Band minimum with Rashba spin–orbit coupling, in a rectangular lattice with plane group pm

A spin-½ particle in the infinite plane has H = p² + 0.8 p₁σy − 0.8 p₂σx + V, where p₁ and p₂ are the components of −i∇ along ∇x and across it (on the side of ∇y), and

V = 0.6 C₁ + 0.5 C₂ + 0.4 C₃
C₁ = sin y
C₂ = cos x cos y
C₃ = cos x sin y

The coordinates are the phases bᵢ·r of the cell's reciprocal basis, so ∇² = ∂x² + 1.5∂y², with energies in units of ħ²b₁²/2m. Reciprocal vectors G = (h, j) have integer entries, and |G|² = h² + 1.5j². Bound its least energy E₁ over all Bloch vectors.

Bounds are rounded outwards (lower ones down, upper ones up), and squared distances are rounded up. Percentages come from the printed numbers.

Term by term V ≥ −(0.6×1 + 0.5×1 + 0.4×1) = −1.5, and subdividing the cell proves V ≥ v = −1.12. First bound E₀, the least energy of p² + V, whose eigenfunction is positive and so fully symmetric.

function | t = p² | mean square
f₁ = 1 | 0 | 1
f₂ = cos x | 1 | 1/2
f₃ = sin y | 1.5 | 1/2
f₄ = cos x cos y | 2.5 | 1/4
f₅ = cos x sin y | 2.5 | 1/4
f₆ = cos 2y | 6 | 1/2
f₇ = cos x cos 2y | 7 | 1/4
f₈ = cos x sin 2y | 7 | 1/4

C₁f₁ = f₃
C₂f₁ = f₄
C₃f₁ = f₅
Vf₁ = 0.6 f₃ + 0.5 f₄ + 0.4 f₅
C₁f₃ = (1/2) f₁ − (1/2) f₆
C₂f₃ = (1/2) f₈
C₃f₃ = (1/2) f₂ − (1/2) f₇
Vf₃ = 0.3 f₁ + 0.2 f₂ − 0.3 f₆ − 0.2 f₇ + 0.25 f₈

Orthogonal to f₁ and f₃, p² + V ≥ t + v ≥ 1 − 1.12 = −0.12. So E = −0.21 is a lower bound if the Schur complement of p² + V − E on f₁ and f₃ is nonnegative. Each other function lowers that by at most the product of its couplings over t + v − E, which leaves [[a, b], [b, c]], with
a = 0.21 − 0.1025/1.59 ≥ 0.1455
c = 0.855 − 0.02/0.09 − 0.045/5.09 − 0.025625/6.09 ≥ 0.6197
b = 0.3
As a > 0 and ac ≥ b², E₀ ≥ −0.21. From above, f₁ + u f₃ has energy (0.6 u + 0.75 u²)/(1 + 0.5 u²), and u = −0.37 gives E₀ ≤ −0.111. More functions give −0.1569 ≤ E₀ ≤ −0.1568.

Without V the least energy is min [p² − 0.8 |p|] = −0.16, so E₁ ≥ −1.280. Multiplying the minimizing spinor plane wave by that eigenfunction gives E₁ ≤ E₀ − 0.16 ≤ −0.316. Completing squares, H = (p₁ + 0.4σy)² + (p₂ − 0.4σx)² − 0.32 + V. A gauge field, even a matrix one, can't bring the kinetic energy below that of the spinor's modulus, so this diamagnetic inequality gives E₁ ≥ E₀ − 0.32 ≥ −0.477. Or give a share s of p² to the spin terms and the rest to V, and add the two parts' least energies. These rows include the best of s = 0.1, 0.2, …, 0.9:

s | spin part ≥ | lattice part ≥ | E₁ ≥
0.3 | −0.534 | −0.219 | −0.753
0.5 | −0.320 | −0.293 | −0.613
0.7 | −0.229 | −0.425 | −0.654

V's symmetries, with the spin turned to match, and time reversal leave 1/4 of the zone, a quadrilateral with corners Γ = (0, 0), X = (1/2, 0), Y = (0, 1/2) and S = (1/2, 1/2). Keep 82 spinor waves, and use H ≥ p² − 0.8 |p| − 1.12 on the rest, with |p| ≥ |G| − max |k|, in a Schur complement at energy 0.7, to get a lower matrix. Cut the domain into cells, and let μ be the lower matrix's least eigenvalue at k, which is at most the lowest band there. For any point c, μ − |k − c|² is concave in k, so its least value at the corners bounds the whole cell. With rounded entries, eight triangles give E₁ ≥ −0.394:

corners | μ there | c | squared distance to c | least difference
Γ, Y, (1/4, 1/4) | −0.244, −0.304, −0.359 | (0.11, 0.29) | 0.139, 0.079, 0.022 | −0.383
Γ, (1/4, 0), (1/4, 1/4) | −0.244, −0.346, −0.359 | (0.25, 0.14) | 0.092, 0.030, 0.019 | −0.378
(1/4, 0), (3/8, 1/8), (1/4, 1/4) | −0.346, −0.363, −0.359 | (0.26, 0.14) | 0.030, 0.014, 0.019 | −0.378
(1/4, 0), X, (3/8, 1/8) | −0.346, −0.350, −0.363 | (0.38, 0.06) | 0.023, 0.020, 0.007 | −0.370
(1/4, 1/4), Y, S | −0.359, −0.304, −0.321 | (0.27, 0.4) | 0.035, 0.088, 0.068 | −0.394
(1/4, 1/4), (3/8, 1/8), (1/2, 1/4) | −0.359, −0.363, −0.347 | (0.35, 0.2) | 0.014, 0.010, 0.027 | −0.374
(1/4, 1/4), (1/2, 1/4), S | −0.359, −0.347, −0.321 | (0.35, 0.34) | 0.023, 0.035, 0.061 | −0.382
(3/8, 1/8), X, (1/2, 1/4) | −0.363, −0.350, −0.347 | (0.47, 0.12) | 0.010, 0.023, 0.027 | −0.374

Ritz's value at (11/32, 13/64), found by the bisection below, gives E₁ ≤ −0.362484. The slack is the distance to the best upper bound, as a share of E₀ − E₁ ≈ 0.206. Now bisect the worst cell repeatedly, each half keeping its parent's bound if that is better. Here the corner values and distances aren't rounded.

method | E₁ ≥ | slack | time
diamagnetic | −0.477 | 56% | –
sharing, s = 0.5 | −0.613 | 122% | –
two triangles | −0.451 | 43% | 11 ms
eight triangles | −0.391 | 14% | 67 ms
30 triangles | −0.3673 | 2.3% | 0.3 s
120 triangles | −0.362548 | 0.031% | 1.1 s

So −0.362548 ≤ E₁ ≤ −0.362484. At Γ the band is at least −0.244, so the minimum isn't there. The spin terms gain between 1.28 and 1.29 times what they do without V. At other couplings:

spin–orbit terms times | E₀ − E₁ | without V | a near-best k
0.5 | [0.051, 0.052] | 0.040 | (0.20, 0)
1 | [0.205, 0.206] | 0.160 | (0.34, 0.20)
1.5 | [0.484, 0.485] | 0.360 | (0.41, 0.50)